Magnetization steps of spins 1/2 on a heptagonal prism

All 14 sites have spin s = 1/2. H = Σ J Sᵢ·Sⱼ over 21 bonds:
J = 2 on 1–2, 1–7, 2–3, 3–4, 4–5, 5–6, 6–7, 8–9, 8–14, 9–10, 10–11, 11–12, 12–13, 13–14
J = 1 on 1–8, 2–9, 3–10, 4–11, 5–12, 6–13, 7–14
Bound the lowest energy E(S) of each total spin. With M the total Sᶻ, which M are provably the ground state's in H − hM?

Bounds on E(S) are rounded outwards (lower ones down, upper ones up), and the largest ε is rounded up. Gaps, steps and percentages come from the printed numbers.

The polarized state has E(7) = 14×0.5 + 7×0.25 = 8.75. A magnon Σ uᵢS⁻ᵢ lowers this by ε if εuᵢ = Σⱼ J sⱼ(uᵢ − uⱼ). Here Σⱼ J sⱼ is 2.5 on every site, which leads to ε(ε − 1)(ε³ − 7ε² + 14ε − 7)²(ε³ − 10ε² + 31ε − 29)² = 0. The largest ε is the top root of ε³ − 10ε² + 31ε − 29, just under 4.802 (2-fold). Magnons are bosons whose hard cores and SᶻSᶻ repulsion (J > 0) only raise the energy, so E(7 − k) ≥ 8.75 − 4.802k, and ε is the saturation field.

For S = 2, split H − 4M into solvable pieces and their symmetry images, whose minima add up to a lower bound. S(A) sums the spins on the sites A, and a ⊗ b → c gives the sizes of two spins and of their sum. M′ is a piece's own M:
  1.5 S₁·S₂ − 1.5M′ is least at 1/2 ⊗ 1/2 → 0: 1.5×(−0.75) − 1.5×0 = −1.125 [14 images]
  0.5 S(1,9)·S(2,8) − 0.5M′ is least at 1 ⊗ 1 → 0: 0.5×(−2) − 0.5×0 = −1 [7 images]
Bonds in several pieces get their full J: 1.5 + 0.5 = 2 on 1–2; 2×0.5 = 1 on 1–8 (and bonds equivalent by symmetry). The pieces' fields total 2×1.5 + 2×0.5 = 4 on every site. The sum is −14×1.125 − 7×1 = −22.75, so at M = S, E(S) ≥ −22.75 + 4S.

A moment bound minimizes ⟨H⟩ requiring only ⟨O†O⟩ ≥ 0 for spin polynomials O of a given degree (at degree 3, scalars and vectors on connected sites), and that S² acts as S(S+1) in the moments used. From degree 2 it also uses two facts about a sector's lowest state: ⟨[H, Sᵢ·Sⱼ×Sₖ]⟩ = 0, and ⟨[O, [H, O]]⟩ ≥ 0 for O = Σ c Sᵢ·Sⱼ. At S = 2 the sizes are 7 (<0.1 s), 145 (0.2 s) and 439 (0.7 s) moments. Certified bounds on E(S), with the pieces retuned for each S:
S | multiplets | magnons ≥ | pieces ≥ | degree 1 ≥ | degree 2 ≥ | degree 3 ≥ | trial ≤
6 | 13 | 3.948 | 3.750 | −9.765 | 3.944 | 3.948 | 3.949
5 | 77 | −0.854 | −1.250 | −13.881 | −0.952 | −0.760 | −0.513
4 | 273 | −5.656 | −6.250 | −17.311 | −5.185 | −4.915 | −4.454
3 | 637 | −10.458 | −10.750 | −20.055 | −8.668 | −8.416 | −7.814
2 | 1001 | −15.260 | −14.750 | −22.113 | −11.279 | −11.035 | −10.418
1 | 1001 | −20.062 | −15.750 | −23.485 | −12.822 | −12.589 | −12.281
0 | 429 | −24.864 | −15.750 | −24.171 | −13.421 | −13.268 | −13.210

Relative to the spectrum's width, about 8.75 + 13.21 = 21.96, the worst gaps to the trial energies are 53% for magnons (at S = 0), 20% for pieces (at S = 2), 62% for degree 1 (at S = 6), 3.9% for degree 2 (at S = 2) and 2.8% for degree 3 (at S = 2).

M = S is lowest wherever its trial energy − hS is below the lower bound − hS′ of every other spin S′. That proves these steps below saturation:
  M = 0 between h = 0 and −12.589 + 13.21 = 0.621
  M = 1 between h = −12.281 + 13.268 = 0.987 and −11.035 + 12.281 = 1.246
  M = 5 between h = −0.513 + 4.915 = 4.402 and 3.948 + 0.513 = 4.461
  M = 6 between h = 3.949 + 0.76 = 4.709 and 8.75 − 3.949 = 4.801
The widest of these, at M = 0, spans 13% of the saturation field. The table leaves M = 2, 3 and 4 undecided.